⁹⁹Zr in the d5/2–s1/2–d3/2–g7/2 shell model with a surface delta force, spin 7/2

⁹⁹Zr is modelled as nine neutrons outside an inert ⁹⁰Zr core, in the finite basis of the orbits 1d5/2, 2s1/2, 1d3/2 and 0g7/2 at ε = 0, 1.2, 2 and 2.2 MeV. They interact only through the surface delta force −4πA δ(Ω₁₂), with all radial integrals set to 1 and A = 0.2 MeV. Bound E, the lowest of the 2,215 levels with spin I = 7/2.

Bounds are rounded outwards (lower ones down, upper ones up). Gaps come from the printed numbers, and each set of other percentages is rounded to sum to 100%, counting any unlisted rest.

Some diagonal elements of the interaction V, in MeV:
s1/2–s1/2, J = 0: −0.20
s1/2–d3/2, J = 1, 2: 0, −0.16
s1/2–g7/2, J = 3, 4: 0, −0.18
d3/2–d3/2, J = 0, 2: −0.40, −0.08
d3/2–g7/2, J = 2…5: −0.41, 0, −0.13, 0
g7/2–g7/2, J = 0, 2, 4, 6: −0.80, −0.19, −0.09, −0.05
Between J = 0 pairs in d5/2, s1/2, d3/2, g7/2, V ≈ [−0.60, −0.35, −0.49, −0.69; −0.35, −0.20, −0.28, −0.40; −0.49, −0.28, −0.40, −0.57; −0.69, −0.40, −0.57, −0.80].

Average over all determinants of (d5/2)⁶ (s1/2)² (d3/2)¹. Pair counts times means of the unrounded V are 15·(−0.120) for d5/2–d5/2, 12·(−0.100) for d5/2–s1/2, 6·(−0.100) for d5/2–d3/2, 1·(−0.200) for s1/2–s1/2 and 2·(−0.100) for s1/2–d3/2. With Σε = 4.4, this centroid, taken without regard to spin, is 0.40.

H is the sum over 36 pairs of V + (ε₁ + ε₂)/8, whose lowest eigenvalues are at least −1.681 (J = 0), −0.996 (J = 2), −0.468 (J = 4) and −0.030 (J = 6). So E ≥ 36·(−1.681) ≥ −60.52. By Sasaki's bound one pair state holds at most (9 − 1)/2 = 4 pairs, so filling the multiplets gives E ≥ 4·(−1.681) + 20·(−0.996) + 12·(−0.468) ≥ −32.26.

Minimizing ⟨H⟩ over two-body density matrices that obey necessary conditions gives a lower bound. Coupled to good angular momentum, the matrix has 94 entries, with ⟨I²⟩ = 63/4 (which fixes the spin only on average). D, Q and G require ⟨O†O⟩ ≥ 0 for O = aa, a†a† and a†a, and T1 and T2 require ⟨O†O + OO†⟩ ≥ 0 for a†a†a† and a†a†a, in blocks labelled by the rank of O. Where a row's optimum clearly violates a block not yet imposed, one is named.
conditions | blocks, largest size | E ≥ | gap | violated eigenvalue | time
D | 7, 8 | −35.01 | 1747% | G(1): −3.9 | 30 ms
DQ | 14, 8 | −33.70 | 1681% | G(1): −3.5 | 70 ms
DG | 15, 13 | −1.06 | 49% | Q(0): −0.24 | 80 ms
DQG | 22, 13 | −0.89 | 41% | T2(5/2): −0.053 | 0.1 s
+T1 | 31, 28 | −0.75 | 34% | T2(1/2): −0.039 | 0.3 s
+T2 | 41, 89 | −0.60 | 26% | – | 2 s
From above, diagonalization (11,427 states, 0.9 s) gives −0.08. So −0.60 ≤ E ≤ −0.08 MeV, with the lower bound from the +T2 row, whose own certificate isn't printed. Gaps to that upper bound are shares of 2.00 MeV, the depth of V's lowest eigenvalue.

In the trial state, the DQG certificate's squares make up its gap of 0.81 MeV (G 84%, Q 9%, D 7%). Of its 8 G blocks, these matter most. Listed, from unrounded values, are the lowest eigenvalue at the DQ optimum, the MeV lost if the block is dropped, its squares' value in the trial state, and the main transitions in its leading square.
block | eigenvalue | loss | value | transitions
(1) | −3.50 | 3.0 | 0.11 | 42% d5/2→d5/2, 26% g7/2→d5/2, 11% g7/2→g7/2
(3) | −3.26 | 1.2 | 0.32 | 25% s1/2→d5/2, 20% d5/2→d5/2, 18% g7/2→s1/2
(2) | −3.38 | 0.20 | 0.16 | 35% g7/2→d5/2, 17% d3/2→d5/2, 11% s1/2→d5/2
(4) | −2.08 | 0.11 | 0.06 | 42% g7/2→d5/2, 34% d3/2→d5/2, 14% g7/2→s1/2

The orbits' occupations (uncertified), and the number of pairs in the fullest J = 0 state:
optimum | d5/2 | s1/2 | d3/2 | g7/2 | pairs
DQ | 3.00 | 1.00 | 1.86 | 3.14 | 21.72
DQG | 5.62 | 1.63 | 0.66 | 1.09 | 1.35
+T1 | 5.59 | 1.54 | 0.67 | 1.20 | 1.52
+T2 | 5.67 | 1.58 | 0.66 | 1.10 | 1.36
diagonalization | 5.78 | 1.74 | 0.22 | 1.26 | 1.13

The lowest level of each of these spins, with the same H, has these two lower bounds and upper bound:
I | DQG | +T2 | E ≤
1/2 | −1.10 | −0.94 | −0.12
3/2 | −1.07 | −0.88 | −0.36
5/2 | −1.00 | −0.78 | 0.39
7/2 | −0.89 | −0.60 | −0.08
9/2 | −0.73 | −0.36 | 0.81
11/2 | −0.51 | −0.05 | 0.92
13/2 | −0.23 | 0.35 | 1.16
These figures can't order I = 1/2, 5/2, 7/2 or 9/2 against I = 3/2. Above the I = 3/2 level, I = 11/2 lies at 0.31 to 1.80 and I = 13/2 lies at 0.71 to 2.04 MeV.